Choosing N-representability conditions beyond P, Q and G: some out-of-plane π and unpaired electrons of CrH(CO)₂⁻ with its Cr–H bond stretched to 2.80 Å

CrH(CO)₂⁻, trigonal planar at the metal, with its Cr–H bond stretched from 1.65 to 2.80 Å. It lies in the yz plane. Bond lengths in Å: C3–O4, C5–O6 1.15. We keep 8 electrons in 8 localized ROHF/def2-SVP orbitals of the quintet, and freeze the other 46. Filled in the mean field: 1 = πx(C3–O4), 2 = πx(C5–O6). Half filled: 3 = dxy(Cr), 4 = dxz(Cr), 5 = dyz(Cr), 6 = d(Cr). Empty: 7 = πx*(C3–O4), 8 = πx*(C5–O6).

H = Σ h_pq E_pq + ½ Σ (pq|rs)(E_pq E_rs − δ_qr E_ps), where E_pq = a_p†a_q + b_p†b_q, and a and b annihilate up and down electrons. Our bounds are for this finite model, defined by these rounded integrals, with h_pq = h_qp, (pq|rs) = (qp|rs) = (rs|pq) and all others zero. Repulsion integrals under 6 were replaced by their mean field. All energies are in millihartree.
h11 = −2078, h22 = −2078, h33 = −3012, h44 = −3034, h55 = −2908, h66 = −2991, h77 = −1798, h88 = −1798, h13 = −38, h14 = 22, h17 = −51, h23 = 38, h24 = 22, h28 = −51, h37 = 162, h38 = −162, h47 = −89, h48 = −89
(11|11) = 627, (11|22) = 111, (11|33) = 198, (11|44) = 193, (11|55) = 197, (11|66) = 190, (11|77) = 517, (11|88) = 126, (22|22) = 627, (22|33) = 198, (22|44) = 193, (22|55) = 197, (22|66) = 190, (22|77) = 126, (22|88) = 517, (33|33) = 714, (33|44) = 678, (33|55) = 644, (33|66) = 679, (33|77) = 268, (33|88) = 268, (44|44) = 753, (44|55) = 658, (44|66) = 705, (44|77) = 261, (44|88) = 261, (55|55) = 677, (55|66) = 639, (55|77) = 263, (55|88) = 263, (66|66) = 730, (66|77) = 257, (66|88) = 257, (77|77) = 561, (77|88) = 149, (88|88) = 561
(17|17) = 137, (28|28) = 137, (34|34) = 28, (35|35) = 26, (36|36) = 23, (37|37) = 20, (38|38) = 20, (45|45) = 26, (46|46) = 19, (47|47) = 8, (48|48) = 8, (56|56) = 28
(11|13) = −26, (11|14) = 16, (11|17) = −105, (11|28) = 10, (11|34) = −8, (11|37) = 43, (11|38) = 11, (11|47) = −26, (22|17) = 10, (22|23) = 26, (22|24) = 16, (22|28) = −105, (22|34) = 8, (22|37) = −11, (22|38) = −43, (22|48) = −26, (33|13) = 17, (33|14) = −9, (33|17) = 35, (33|23) = −17, (33|24) = −9, (33|28) = 35, (33|37) = −77, (33|38) = 77, (33|47) = 43, (33|48) = 43, (33|78) = −8, (44|13) = 16, (44|14) = −10, (44|17) = 34, (44|23) = −16, (44|24) = −10, (44|28) = 34, (44|37) = −72, (44|38) = 72, (44|47) = 51, (44|48) = 51, (44|78) = −6, (55|13) = 15, (55|14) = −9, (55|17) = 34, (55|23) = −15, (55|24) = −9, (55|28) = 34, (55|37) = −66, (55|38) = 66, (55|47) = 42, (55|48) = 42, (55|78) = −6, (66|13) = 16, (66|14) = −10, (66|17) = 34, (66|23) = −16, (66|24) = −10, (66|28) = 34, (66|37) = −73, (66|38) = 73, (66|47) = 47, (66|48) = 47, (66|78) = −7, (77|17) = 22, (77|28) = 14, (77|34) = −11, (77|37) = 38, (77|38) = 19, (77|47) = −23, (77|48) = 9, (77|56) = 7, (88|17) = 14, (88|28) = 22, (88|34) = 11, (88|37) = −19, (88|38) = −38, (88|47) = 9, (88|48) = −23, (88|56) = −7
(13|17) = 21, (14|17) = −13, (23|28) = −21, (24|28) = −13, (34|56) = −13, (36|45) = 9, (37|38) = −10, (37|47) = −11, (37|48) = −6, (38|47) = 6, (38|48) = 11

How cheaply can we bound the energy E of the lowest quintet to within 1.5? The variational 2-RDM (two-electron reduced density matrix) lower bound, or bootstrap, is a semidefinite program. Its unknowns are the one- and two-body moments (expectation values), and it minimizes ⟨H⟩ under conditions that the true state meets. The moments that it finds, the minimizer, need not be those of any state. They can be taken real, and averaged over spin rotations and the changes of orbitals' signs that leave H unchanged. For an open shell, averaging over rotations makes the program smaller but the bound weaker. We start with the sum rules ⟨N⟩ = 8, ⟨E_pq N⟩ = 8⟨E_pq⟩ and ⟨S²⟩ = 6, and with ⟨O†O⟩ ≥ 0 for every O that removes two electrons (the P condition), adds two (Q) or moves one (G). At each step we try further conditions, going on to larger ones, up to a limit, if none gains much. We shortlist them by their results, and from that list keep the cheapest that meets the target, or else the cheapest that gains at least three quarters as much as the best.

For orbital 1, say, α1 = a1†a1, β1 = b1†b1, α1′ = 1 − α1, n1 = E11, m1 = 2 − n1, q1 = n1 − 1, S1 is its spin, and s1 projects on single occupation. A configuration lists the number of electrons in each orbital. The upper bound comes from a truncated configuration-interaction (CI) trial state, here CI in the configurations 22111100, 02111120, 20111102, 12111110, 21111101, 02211110, 20211101 and 00111122, at −11631.88. Its main configurations, with their weights rounded down, are 22111100 96.0%, 02111120 1.7%, 20111102 1.7%, 12111110 0.13%, 21111101 0.13%, 02211110 0.06%. We build several such states with the help of full CI, which is affordable here, and pick one with a small error. Full CI also guides the search, by showing how much is left to gain. Numbers are computed in floating point unless they are called proved. Proved bounds are rounded outwards. Unproved energies and gains can be off by 1 in their last digit, as we round them so that they add up. Working uses the printed numbers, an expectation value given without working uses the unrounded moments, and a 0 may be a small number rounded.

Step 1. P, Q and G give −11638.23, which leaves a gap of 6.35. We show a few of the moments, rounded, in units of 10⁻⁴. We mostly pick ones that differ a lot from the trial state's, or that a test below depends on.
moment | meaning | trial state | minimizer
S3·S7 | spin correlation of dxy(Cr) and πx*(C3–O4) | 1 | −157
S3·S8 | spin correlation of dxy(Cr) and πx*(C5–O6) | 1 | −157
S4·S7 | spin correlation of dxz(Cr) and πx*(C3–O4) | 2 | −160
S4·S8 | spin correlation of dxz(Cr) and πx*(C5–O6) | 2 | −160
S5·S8 | spin correlation of dyz(Cr) and πx*(C5–O6) | 2 | 109
E73 | an electron from dxy(Cr) to πx*(C3–O4) | 34 | 224
E73E84 | electrons from dxy(Cr) to πx*(C3–O4) and from dxz(Cr) to πx*(C5–O6) | 0 | 1459
Against the trial state, the minimizer changes the terms of H that move no electrons by +15.4. Among the others, it saves most on moving two electrons from dxy(Cr) and dxz(Cr) to πx*(C3–O4) and πx*(C5–O6) (−3.5), then an electron from dxy(Cr) to πx*(C3–O4) (−3.2), then an electron from dxy(Cr) to πx*(C5–O6) (−3.2).

Erdahl's T1 condition is ⟨O†O + OO†⟩ ≥ 0 for any sum O of products of three annihilators. The three-body terms cancel. T2 is like T1, but for products of a creator followed by two annihilators. The negative eigenvalues of the whole T1 matrix, over spin orbitals, add up to −6469 in those units, with most weight on products of the orbitals 137 (7%), 238 (7%), 147 (7%) and 248 (7%). Those of T2 add up to −23736, led by 7†47 (3%), 8†48 (3%), 7†37 (3%) and 8†38 (3%).

To find the numbered tests, we scan thousands of simple inequalities at the minimizer, and pick a few that it breaks, favouring short ones with a large estimated gain.

(1) X = α3 + α7 + α8 − β7 − β8 takes integer values, so X(X − 1) ≥ 0.
⟨½X(X − 1)⟩ = ⟨β7 + β8 + α3α7 − α3β7 + α3α8 − α3β8 − α7β7 + α7α8 − β7α8 − α7β8 + β7β8 − α8β8⟩ = 240 + 240 + 45 − 150 + 45 − 150 − 210 + 95 − 92 − 92 + 95 − 210 = −144, which is impossible. The trial state gives 21.4.

(2) W = S4·S8 − S5·S8 vanishes unless πx*(C5–O6) has an unpaired electron. If only orbital 4 has one too, W ≥ −¾, and if only 5 has, W ≥ −¼. If both have, W is 0 in the quartet and ±½√3 in the doublets. So, rounding down, W ≥ −⅞ s8.
⟨⅞ s8 + S4·S8 − S5·S8⟩ = ⅞(61) + (−160) − 109 ≈ −216, which is impossible. The trial state gives 17.5.

T2′ extends T2 by letting each of its two squares add its own single annihilators, on any of the same orbitals, to O. Braces limit O to some orbitals. Three sets in braces give the orbitals for each of O's three factors. Doublet or quartet limits O to that spin. We can ask that a few orbitals have a positive reduced density matrix, with only the electron numbers and spins that the other orbitals can complete. Its higher moments are new unknowns, shared with any other condition on those orbitals.
A condition's cost is its number of Lagrange multipliers: one for an equation or inequality, and r(r + 1)/2 for each spin block with r rows, which makes 6304 for P, Q and G. Its least eigenvalue is that of its matrix at the current minimizer, in the moments' units, with a row for each distinct product of operators. Its gain is the rise in the bound when we add it and solve again. A density matrix has a row for each allowed state. Higher moments are chosen to make the least eigenvalue as large as possible, even where kept conditions share them.
To search for good orbitals for a type of condition, we estimate the gains of many choices, solve with up to three of the most promising, and list the best. Other candidates may just take the orbitals of a numbered test. In all we solve with 14 conditions, and list 9.
condition | cost | least eigenvalue | gain
(1) alone | 1 | – | 0.27
(2) alone | 1 | – | 0.10
density matrix of {3,4,7} | 103 | −9.2 | 0.75
(1) for every choice of orbitals | 168 | – | 0.62
T1 on {1,2}{3,4}{7,8} | 172 | −78 | 1.49
T2′ on {1,4,7}†{7}{3,4} | 231 | −138 | 0.64
quartet T2 on {3,4,7,8} | 300 | −159 | 1.39
(2) for every choice of orbitals | 336 | – | 1.00
T2 on {3,4,7} | 423 | −132 | 0.60
We keep T1 on {1,2}{3,4}{7,8}, and the gap falls to 4.86.

Step 2.
moment | meaning | trial state | minimizer
m1n8 | holes in πx(C3–O4) times electrons in πx*(C5–O6) | 11 | 221
n7n8 | electrons in πx*(C3–O4) times electrons in πx*(C5–O6) | 11 | 254
q6n7 | excess electrons in d(Cr) times electrons in πx*(C3–O4) | 0 | 104
q6n8 | excess electrons in d(Cr) times electrons in πx*(C5–O6) | 0 | 104
E73E84 | electrons from dxy(Cr) to πx*(C3–O4) and from dxz(Cr) to πx*(C5–O6) | 0 | 1133

The negative eigenvalues of T1 add up to −3971, led by 178 (7%), 278 (7%), 127 (5%) and 128 (5%). Those of T2 add up to −15198, led by 7†78 (2%), 8†78 (2%), 3†17 (2%) and 3†28 (2%).

(3) This tests the amplitude for moving an electron from dxz(Cr) to πx*(C3–O4) with the T2 operators u = b7†a6b6, v = b8†a6b6 and w = b4†a6b6, writing (u,v) for ⟨u†v + vu†⟩.
(u,u) = ⟨α6β6β7′ + α6′β6′β7⟩ = ⟨β7 + α6β6 − α6β7 − β6β7⟩ = 231 + 11 − 141 − 142 = −41, which is already impossible
(v,v) = ⟨α6β6β8′ + α6′β6′β8⟩ = ⟨β8 + α6β6 − α6β8 − β6β8⟩ = 231 + 11 − 141 − 142 = −41, which is already impossible
(w,w) = ⟨β4′α6β6 + β4α6′β6′⟩ = ⟨β4 − β4α6 − β4β6 + α6β6⟩ = 4995 − 1661 − 3321 + 11 = 24
(u,v) = ⟨b8†b7 − b8†b7α6 − b8†b7β6⟩ = 17 − 4 − 22 = −9
(u,w) = ⟨b7†b4 − b7†b4α6 − b7†b4β6⟩ = −112 − (−47) − (−84) = 19
(v,w) = ⟨b8†b4 − b8†b4α6 − b8†b4β6⟩ = −112 − (−47) − (−84) = 19
For O = 2u + 2v − w, (O,O) = 4(−41) + 4(−41) + 24 + 8(−9) − 4(19) − 4(19) = −528, which is impossible. The trial state gives 0.

(4) An orbital that is empty or doubly occupied acts as a spin ½ (Anderson's pseudospin), which adding a pair flips. W = ¼[(n6 − 1)(n7 − 1) + (E67² + E76²)] is a product of the pseudospins of d(Cr) and πx*(C3–O4). It is ¼ or −¾ if neither is singly occupied, and otherwise 0. So W ≤ ¼(1 − s6).
⟨¼(1 − s6) − W⟩ = ⟨¼ + ¼ q6 − ¼ s6 − ¼ q6n7 − ½ E76²⟩ = 2500 + ¼(−15) − ¼(9963) − ¼(104) − ½(12) = −26.5, which is impossible. The trial state gives 0.

We solve with 13 conditions, and list 8.
condition | cost | least eigenvalue | gain
(3) alone | 1 | – | 0.06
density matrix of {6,7} | 15 | −13 | 0.03
T2 on {1,3} | 39 | −40 | 0.03
(4) for every choice of orbitals | 56 | – | 0.10
T2′ on {4,8}†{1}{3,7,8} | 274 | −67 | 0.39
quartet T2 on {3,4,7,8} | 300 | −76 | 0.18
T1 on {3,4,5,7}{3,4,5,8}{3,4,5,8} | 721 | −79 | 0.56
density matrix of {3,4,7,8} | 813 | −3.9 | 1.49
The last addition has cut the gain of quartet T2 on {3,4,7,8} from 1.39 to 0.18. We keep the density matrix of {3,4,7,8}, and the gap falls to 3.37.

Step 3.
moment | meaning | trial state | minimizer
s3 | dxy(Cr) singly occupied | 9987 | 9939
S5·S7 | spin correlation of dyz(Cr) and πx*(C3–O4) | 2 | 65
S5·S8 | spin correlation of dyz(Cr) and πx*(C5–O6) | 2 | 65
E65² | a pair from dyz(Cr) to d(Cr) | 0 | 32
E71² | a pair from πx(C3–O4) to πx*(C3–O4) | −2631 | −2765

The negative eigenvalues of T1 add up to −2707, led by 157 (5%), 258 (5%), 127 (5%) and 128 (5%). Those of T2 add up to −9756, led by 3†17 (2%), 3†28 (2%), 7†57 (2%) and 8†58 (2%).

(5) W = ¼[(n5 − 1)(n6 − 1) + (E56² + E65²)] is a product of the pseudospins of dyz(Cr) and d(Cr). It is ¼ or −¾ if neither is singly occupied, and otherwise 0. So W ≤ ¼(1 − s5).
⟨¼(1 − s5) − W⟩ = ⟨¼ − ¼ s5 − ¼ q5q6 − ½ E65²⟩ = 2500 − ¼(9978) − ¼(36) − ½(32) = −19.5, which is impossible. The trial state gives 0.

(6) The spin of dyz(Cr) can couple to dxy(Cr) only while that holds one electron, and S3·S5 is −¾ in a singlet and ¼ in a triplet. So S3·S5 ≤ ¼ s3.
⟨¼ s3 − S3·S5⟩ = ¼(9939) − 2492 = −7.25, which is impossible. The trial state gives 0.1.

We solve with 25 conditions, and list 12. From a long list like this one we also drop some at random, but never the best of all.
condition | cost | least eigenvalue | gain
(6) alone | 1 | – | 0.01
(5) alone | 1 | – | 0.03
T2 on {5,6} | 39 | −16 | 0.03
(5) for every choice of orbitals | 56 | – | 0.03
T2′ on {1,2,3,4,8}†{1}{7} | 268 | −13 | 0.15
density matrices of {1,5,6}, {2,3,8}, {2,5,6} and {5,6,8} | 412 | −6.9 | 0.40
T1 on {3,4,5,7}{3,4,5,8}{3,4,5,8} | 721 | −20 | 0.13
T1 on {3,4,5,6,8} | 875 | −39 | 0.23
density matrices of {1,2,5,6} and {5,6,7,8} | 1626 | −2.3 | 0.39
T2′ on {2,3,4,8}†{1,3}{3,4,7} | 1806 | −54 | 0.36
quartet T2 on {1,2,3,4,7,8} | 4095 | −26 | 0.38
T2′ on {1,3,4,7}†{3,7,8}{1,2,3,7} | 4944 | −71 | 0.57
We keep T2′ on {1,3,4,7}†{3,7,8}{1,2,3,7}, and the gap falls to 2.80.

Step 4.
moment | meaning | trial state | minimizer
q5q6 | excess electrons in dyz(Cr) times excess electrons in d(Cr) | 0 | 27
S1·S5 | spin correlation of πx(C3–O4) and dyz(Cr) | −1 | 61
S1·S6 | spin correlation of πx(C3–O4) and d(Cr) | −1 | 62
E65² | a pair from dyz(Cr) to d(Cr) | 0 | 27
E82² | a pair from πx(C5–O6) to πx*(C5–O6) | −2631 | −2743
Against the trial state, the minimizer changes the terms of H that move no electrons by +7.07. Among the others, it saves most on moving a pair from πx(C5–O6) to πx*(C5–O6) (−1.54), then a pair from πx(C3–O4) to πx*(C3–O4) (−1.08), then two electrons from dxy(Cr) and dxz(Cr) to πx*(C3–O4) and πx*(C5–O6) (−1.08).

The negative eigenvalues of T2 add up to −7596, led by 5†17 (3%), 1†16 (2%), 1†15 (2%) and 7†57 (2%).

(7) W = ¼[(n5 − 1)(n6 − 1) + (E56² + E65²)] is a product of the pseudospins of dyz(Cr) and d(Cr). It is ¼ or −¾ if neither is singly occupied, and otherwise 0. So W ≤ ¼(1 − s6).
⟨¼(1 − s6) − W⟩ = ⟨¼ − ¼ s6 − ¼ q5q6 − ½ E65²⟩ = 2500 − ¼(9952) − ¼(27) − ½(27) = −8.25, which is impossible. The trial state gives 0.

(8) Let T = S5 + S6, the spin of dyz(Cr) and d(Cr), and R = S − T. They must couple to spin 2, so T·S = ½(S² + T² − R²) is 0 if T² = 0, and otherwise has these ranges: T² = ¾, −1 to 3/2; T² = 2, −2 to 3. So 3 + 6 T² − 5 T·S ≥ 0.
⟨T²⟩ = ⟨¾ s5 + ¾ s6 + 2 S5·S6⟩ = ¾(9981) + ¾(9952) + 2(2479) ≈ 19908
⟨T·R⟩ = ⟨S1·S5 + S2·S5 + S3·S5 + S4·S5 + S5·S7 + S5·S8 + S1·S6 + S2·S6 + S3·S6 + S4·S6 + S6·S7 + S6·S8⟩ = 61 + 0 + 2493 + 2492 + 46 + 18 + 62 + 7 + 2490 + 2488 + (−19) + (−29) = 10109
With T·S = T² + T·R, ⟨3 + 6 T² − 5 T·S⟩ = ⟨3 + T² − 5 T·R⟩ = 30000 + 19908 − 5(10109) = −637, which is impossible. The trial state gives 0.

We solve with 10 conditions, and list 7.
condition | cost | least eigenvalue | gain
(8) alone | 1 | – | 0.44
density matrix of {5,6} | 15 | −7.8 | 0.04
(8) for every choice of orbitals | 28 | – | 0.48
(7) for every choice of orbitals | 56 | – | 0.05
T2′ on {1,5,6}†{1,2}{5,6} | 606 | −76 | 0.16
density matrix of {1,2,5,6} | 813 | −2.2 | 0.17
T2 on {1,2,5,6} | 2380 | −78 | 0.15
We keep (8) alone, and the gap falls to 2.36.

Step 5.
moment | meaning | trial state | minimizer
s3 | dxy(Cr) singly occupied | 9987 | 9964
S1·S5 | spin correlation of πx(C3–O4) and dyz(Cr) | −1 | 61
S2·S3 | spin correlation of πx(C5–O6) and dxy(Cr) | −1 | 6
S6·S8 | spin correlation of d(Cr) and πx*(C5–O6) | 2 | −61
E82² | a pair from πx(C5–O6) to πx*(C5–O6) | −2631 | −2718

The negative eigenvalues of T1 add up to −1912, led by 157 (8%), 258 (7%), 167 (7%) and 268 (6%). Those of T2 add up to −6976, led by 5†17 (3%), 1†15 (3%), 8†58 (3%) and 5†28 (3%).

(9) While dxy(Cr) holds one electron, the other orbitals have spin 3/2 or 5/2, to make 2 in all. Then S3·S = ½(S² + S3² − (S − S3)²) is 3/2 or −1. So S3·S ≤ (3/2) s3.
⟨S3·S⟩ = ⟨¾ s3 + S1·S3 + S2·S3 + S3·S4 + S3·S5 + S3·S6 + S3·S7 + S3·S8⟩ = ¾(9964) + 0 + 6 + 2486 + 2496 + 2495 + 1 + 1 = 14958
⟨(3/2) s3 − S3·S⟩ = (3/2)(9964) − 14958 = −12, which is impossible. The trial state gives 0.4.

We solve with 13 conditions, and list 8.
condition | cost | least eigenvalue | gain
(9) for every choice of orbitals | 8 | – | 0.04
T2′ on {5,6}†{1,2}{5,6} | 336 | −27 | 0.08
density matrix of {2,3,7,8} | 813 | −0.50 | 0.27
T2′ on {1,5,6}†{1,5,6}{2,5,6} | 1446 | −86 | 0.09
T2 on {2,3,7,8} | 2380 | −20 | 0.09
T1 on {1,2,3,4,5,6,8} | 6958 | −48 | 0.49
T1 on {1,2,3,4,5,7,8} | 6958 | −62 | 0.56
T2 on {1,2,3,7,8} | 9150 | −21 | 0.19
We keep T1 on {1,2,3,4,5,7,8}, and the gap falls to 1.80.

Step 6. The unit is now 10⁻⁵.
moment | meaning | trial state | minimizer
s4 | dxz(Cr) singly occupied | 100000 | 99814
S1·S6 | spin correlation of πx(C3–O4) and d(Cr) | −5 | 756
S2·S6 | spin correlation of πx(C5–O6) and d(Cr) | −5 | 597
S4·S6 | spin correlation of dxz(Cr) and d(Cr) | 25000 | 24965
E82² | a pair from πx(C5–O6) to πx*(C5–O6) | −26306 | −26892

The negative eigenvalues of T1 add up to −9280, led by 167 (17%), 268 (14%), 456 (3%) and 566 (3%). Those of T2 add up to −36945, led by 1†16 (6%), 6†17 (5%), 2†26 (5%) and 6†28 (4%).

(10) The spin of d(Cr) can couple to dxz(Cr) only while that holds one electron. So S4·S6 ≤ ¼ s4.
⟨¼ s4 − S4·S6⟩ = ¼(99814) − 24965 = −11.5, which is impossible. The trial state gives 0.

We solve with 10 conditions, and list 9.
condition | cost | least eigenvalue | gain
density matrix of {4,6} | 15 | −5.9 | 0.00
(10) for every choice of orbitals | 56 | – | 0.01
T1 on {1,3,4,5,6,7,8} | 6958 | −808 | 0.13
T1 on {1,2,3,4,5,6,8} | 6958 | −647 | 0.11
T2 on {1,2,5,6,8} | 9150 | −1139 | 0.06
quartet T2 on {1,2,3,5,6,7,8} | 10878 | −323 | 0.00
all of T1 | 15792 | −823 | 0.14
quartet T2 | 25200 | −329 | 0.00
T2′ on {1,2,3,4,7,8} | 30201 | −112 | 0.43
We keep T2′ on {1,2,3,4,7,8}, and the gap falls to 1.37.

These six additions cost 43089, and meet the target. Leaving out each addition in turn would lose 0.00, 0.03, 0.00, 0.13, 0.07 and 0.43. So T1 on {1,2,3,4,5,7,8}, the costliest that the target can spare, could now be dropped, which would save 6958 and leave a gap of 1.44. For comparison, P, Q and G would leave 2.64 with all of T1 at a cost of 15792, or 1.35 with all of T2′ at a cost of 164856.

For the member of the multiplet with Sz = S, which S₊ annihilates, instead of the average over rotations, P, Q and G alone would cost 18200 and leave an energy gap of 1.40.

For the conditions that we kept, the Lagrange multipliers write H as a constant plus terms with nonnegative expectation values (a sum-of-squares certificate, too long to print). Rounding them and the trial state, checking in exact arithmetic and rounding the result outwards proves −11633.25 ≤ E ≤ −11631.87.
Evaluating the certificate in the trial state shows where the remaining gap is, rounded so as to add up: 0.02 in P, 0.44 in Q, 0.07 in G, 0.11 in the density matrix of {3,4,7,8}, 0.08 in T1 on {1,2,3,4,5,7,8} and 0.65 in T2′ on {1,2,3,4,7,8}. The other conditions have under 0.01 each. Full CI gives −11633.09, so 1.21 of the gap is the trial state's own error.